Closed walks for free fermions on an infinite triangular tube

Each site has one fermion mode, and the number of particles is free. H is the sum of h over all shifts of the site numbers by multiples of 3. Enclose the ground-state energy per cell, e₀, for
  (a) h = (−c₁†c₂ − c₁†c₃ − 2c₁†c₄ − c₂†c₃ − 2c₂†c₅ − 2c₃†c₆ + h.c.)
  (b) h = (−2c₁†c₂ − 2c₁†c₃ − c₁†c₄ − 2c₂†c₃ − c₂†c₅ − c₃†c₆ + h.c.) + c₁†c₁ + c₂†c₂ + c₃†c₃

Bounds, including intermediate ones, are rounded outwards (lower ones down, upper ones up). Percentages come from the rounded numbers as printed.

(a) Let T be the one-particle matrix, with traces per cell. Filling its negative levels gives e₀ = (tr T − S)/2, with S = tr |T|. S is bounded through the traces of powers of T, which are sums over closed walks. Here tr T = 0. Applied to each site's unit vector, T, T² and T³ give the nonzero amplitudes (with × marking repeats)
  site 1 (and 2, 3, in another order): {−2 ×2, −1 ×2}, {1 ×2, 4 ×6, 10}, {−36 ×2, −27 ×2, −12 ×4, −8 ×2, −6 ×4, −2}
Their squared norms add up to tr T² = 3·10 = 30, tr T⁴ = 3·198 = 594 and tr T⁶ = 3·4902 = 14706. By Hölder's inequality, √((tr T²)³/tr T⁴) ≤ S ≤ √(n tr T²) for n sites. That is √(30³/594) ≤ S ≤ √(3·30), or 6.7419 ≤ S ≤ 9.4869.

By the rows' sums of absolute values, every level has a size x between 0 and 6. Sum over the levels a polynomial that is nonnegative there, and whose only odd power is x:
  (2x − 5)²(6 − x)(x + 11) = −4x⁴ + 339x² − 1445x + 1650, so S ≤ (−4·594 + 339·30 + 1650·3)/1445 ≤ 8.8194
  (x² − 7x + 10)²(x² + 14x + 59) = x⁶ − 68x⁴ + 2211x² − 6860x + 5900, so S ≤ (14706 − 68·594 + 2211·30 + 5900·3)/6860 ≤ 8.5050
  x(x − 4)²(6 − x)(7x² + 98x + 400) = −7x⁶ + 524x⁴ − 16192x² + 38400x, so S ≥ (7·14706 − 524·594 + 16192·30)/38400 ≥ 7.2251
Finally, e₀ = −S/2.

Hence −4.2525 ≤ e₀ ≤ −3.6125, a gap of 18% of the upper bound's depth below the spectrum's mean (at 0). A grid of wavevectors gives −4.062 (uncertified).

(b) Here tr T = 3. Applied to each site's unit vector, T, T² and T³ give the nonzero amplitudes
  site 1 (and 2, 3): {−2 ×2, −1 ×2, 1}, {−2 ×2, 1 ×2, 4 ×4, 11}, {−30 ×4, −6 ×4, −1 ×2, 3 ×2, 15}
So tr T² = 3·11 = 33, tr T⁴ = 3·195 = 585 and tr T⁶ = 3·3989 = 11967. By Hölder's inequality, √(33³/585) ≤ S ≤ √(3·33), or 7.8377 ≤ S ≤ 9.9499.

Now x ≤ 7:
  (x − 3)²(7 − x)(x + 13) = −x⁴ + 118x² − 600x + 819, so S ≤ (−585 + 118·33 + 819·3)/600 = 9.61
  (x² − 7x + 10)²(x² + 14x + 59) = x⁶ − 68x⁴ + 2211x² − 6860x + 5900, so S ≤ (11967 − 68·585 + 2211·33 + 5900·3)/6860 = 6285/686 ≤ 9.1619
Finally, e₀ = (3 − S)/2.

Hence −3.0810 ≤ e₀ ≤ −2.4188, a gap of 17% of the upper bound's depth below the spectrum's mean (at 3/2). A grid of wavevectors gives −3.000.